Onsager's bound for 90 ions in a round harmonic trap

90 classical point ions move in three dimensions, each of charge q = 1. A pair at distance r has the energy qq′/r, and the trap gives each particle ρ²/2, where ρ is its distance from the centre. Enclose the lowest energy E₀.

Bounds are rounded outwards (lower ones down, upper ones up). Gaps come from the printed bounds.

Onsager's idea is to smear each charge over a ball of radius a. By Newton's theorem that can only lower the repulsions, and it adds the self-energy 3q²/(5a). The result is a charged fluid, whose energy is convex in its density, so it can't lie below the fluid's equilibrium.

The fluid. A layer that encloses the charge y balances at ρ³ = y, and adds (3/2)(y²)^(1/3) per unit charge, whose integral is 0.9(y⁵)^(1/3). Here y runs from 0 to 90, so ρ runs from 0 to 4.4814 and the energy is 1626.72.

Smearing also raises a particle's trap energy by (3/10)qa². The two costs are least at a³ = q, when the ball has the fluid's density, and then total 0.9q²/a. So a = 1, and with the unrounded a each particle costs 0.9. Subtracting 81.00 gives E₀ ≥ 1545.72.

The best of 300 numerical descents gives 1545.72 ≤ E₀ ≤ 1546.99. Its particles lie at these ρ:
fluid | crystal | 2a | median distance to the nearest particle
0.00–4.48 | 2 at 0.68, 22 at 2.06–2.31, 66 at 3.64–3.85 | 2.00 | 1.62

Overlapping balls account for 20.4% of the gap (uncertified, from unrounded values): 325 pairs within 2.00, the closest at 1.35. The rest is the smeared crystal's energy above the fluid's. Relative to the correlation energy, 79.73, by which the crystal undercuts the 1626.72 of the fluid, the gap is 1.6%. Other shapes, each at its best size, do no better:
smearing | lower bound | gap
hollow spheres | 1541.67 | 6.7%
Gaussian clouds | 1542.97 | 5.0%

By the virial theorem the trap holds a third of E₀, so in any ground state its energy is between 515.24 and 515.67, and the root-mean-square ρ between 3.3837 and 3.3852.